Bounds from concavity in the t–J model on a chain with four-rings and three sites per cell at n = 2/3

Spin-½ electrons move on an infinite one-dimensional lattice with sites A, B and C in each cell, and the operators c are projected so that no site is doubly occupied. Each cell's bonds, with the far end's cell offset in brackets, are of three types:
  α: A–B, A–C
  β: A–A(1)
  γ: B–C(1)
Coordination numbers are 4 for A, and 2 for B and C.

  H = Σ_bonds [−t T_ij + J(S_i·S_j − (1/4) n_i n_j)],

with T_ij = Σ_σ (c†_iσ c_jσ + h.c.), n_i = n_i↑ + n_i↓ and S_i the spin at i. Here t = 1 and J = 1. There are n = 2/3 electrons per site, or 2 per cell, and e is the ground-state energy per site. What do energy bounds at other values of J prove about w = ⟨∂H/∂J⟩ per site, in any ground state at J = 1?

Bounds on e and w are rounded outwards (lower ones down, upper ones up), and a tiny safety margin can shift even round values. Gaps come from the printed numbers.

Here w = (2/3)⟨S_i·S_j on α bonds⟩ − (1/6)⟨n_i n_j on α bonds⟩ + (1/3)⟨S_i·S_j on β bonds⟩ − (1/12)⟨n_i n_j on β bonds⟩ + (1/3)⟨S_i·S_j on γ bonds⟩ − (1/12)⟨n_i n_j on γ bonds⟩, averaged over equivalent terms. The ground state at J = 1 is a trial state at any other J, so e(J) ≤ e(1) + (J − 1)w. A lower bound at a larger J therefore limits w from below, and one at a smaller J from above.

Lower bounds come from Anderson's argument. In a symmetry-averaged state equivalent terms have equal means, so one cell of H − μ Σ n_i has the same mean as any cluster operator h with the same total coefficient for each type of term. That mean is at least the lowest level of h over all particle numbers. The equivalent sites are B ~ C. The coefficients are optimized on the sites A0 B0 C0 A1 C1, and then on A0 B0 A1 B1 C1 A2 B2 C2 A3 C3, there with T_ij and S_i·S_j allowed on further pairs, in 7 s a point. Sites are named by position, so B1 is site B of cell 1. Upper bounds are from matrix-product states of bond dimension up to 56. The gap between the two is given relative to the energy that the upper bound gains over uncorrelated sites, filled at random.

At J = 1, with sites numbered from 1 as listed, the coefficients on five sites, at μ = 0.25, round to
  h = −0.92 T_12 − 0.46 T_13 − 0.62 T_45 − T_14 − T_25 + 0.86 S_1·S_2 + 0.46 S_1·S_3 + 0.68 S_4·S_5 + S_1·S_4 + S_2·S_5 + 0.03 n_1 n_2 − 0.86 n_1 n_3 + 0.33 n_4 n_5 − 0.25 n_1 n_4 − 0.25 n_2 n_5 + 0.32 n_1 − 0.57 n_4 − 0.44 n_2 + 0.5 n_3 − 0.56 n_5.
With 0, 1, 2, … electrons the lowest levels are about 0.00, −2.13, −3.588, −3.586, −3.587, −3.584. The proved minimum gives e ≥ [−3.5876 + 0.25 × 2]/3 = −1.0292. A separate certificate, not shown, has less rounded coefficients, and its own minimum over all particle numbers gives −1.0289.

At J = 2, the coefficients on five sites, at μ = −1.25, round to
  h = −0.82 T_12 − 0.83 T_13 − 0.35 T_45 − T_14 − T_25 + 1.9 S_1·S_2 + 1.37 S_1·S_3 + 0.73 S_4·S_5 + 2 S_1·S_4 + 2 S_2·S_5 − 0.24 n_1 n_2 − 0.75 n_1 n_3 − 0.01 n_4 n_5 − 0.5 n_1 n_4 − 0.5 n_2 n_5 + 0.99 n_1 + 0.26 n_4 + 1.35 n_2 + 0.51 n_3 + 0.64 n_5.
The levels are about 0.00, −0.97, −1.876, −1.874, −1.867, −1.868. The proved minimum gives e ≥ [−1.8757 − 1.25 × 2]/3 ≥ −1.4586. A separate certificate with less rounded coefficients gives −1.4575.

The table's other lower bounds, including all those on 10 sites, come from separate certificates that are not shown. Unless stated otherwise, what follows uses the better lower bound in each row.
J | lower bound, 5 sites | lower bound, 10 sites | upper bound | uncorrelated sites | gap
0 | −0.7315 | −0.6528 | – | – | –
0.25 | −0.7864 | −0.7226 | – | – | –
0.5 | −0.8615 | −0.7966 | −0.7920 | −0.0741 | 0.64%
0.75 | −0.9418 | −0.8736 | – | – | –
1 | −1.0289 | −0.9536 | −0.9490 | −0.1481 | 0.57%
1.5 | −1.2246 | −1.1235 | – | – | –
2 | −1.4575 | −1.3169 | −1.2971 | −0.2963 | 2.0%
3 | −2.0125 | −1.8025 | – | – | –
4 | −2.6078 | −2.3281 | – | – | –

The chords from J = 1 are:
  to 0: w ≤ (−0.9490 + 0.6528) ≤ −0.296
  to 0.25: w ≤ (−0.9490 + 0.7226)/0.75 ≤ −0.301
  to 0.5: w ≤ (−0.9490 + 0.7966)/0.5 ≤ −0.304
  to 0.75: w ≤ (−0.9490 + 0.8736)/0.25 ≤ −0.301
  to 1.5: w ≥ (−1.1235 + 0.9490)/0.5 ≥ −0.349
  to 2: w ≥ (−1.3169 + 0.9490) ≥ −0.368
  to 3: w ≥ (−1.8025 + 0.9490)/2 ≥ −0.427
  to 4: w ≥ (−2.3281 + 0.9490)/3 ≥ −0.460
So −0.349 ≤ w ≤ −0.304, from J = 1.5 and 0.5. The trial state has −0.325 (uncertified). With five sites the range is −0.509 to −0.217. The short chord to 0.75 is not the best, and over so small a step the gap 0.0046 amounts to 0.018 in w.

At J = 0.5 the best chords go to 1 and 0: w ≥ (−0.9536 + 0.7920)/0.5 ≥ −0.324 and w ≤ (−0.7920 + 0.6528)/0.5 ≤ −0.278, against −0.304 in the trial state.
At J = 2 the best chords go to 3 and 1.5: w ≥ (−1.8025 + 1.2971) ≥ −0.506 and w ≤ (−1.2971 + 1.1235)/0.5 ≤ −0.347, against −0.374 in the trial state.
Thus w falls by at least 0.023 from J = 0.5 to 2. Concavity also fills in the table: e(1.25) is at least the average of −0.9536 and −1.1235, so at least −1.0386, and at most −0.9490 + 0.25 × (−0.304) ≤ −1.0250.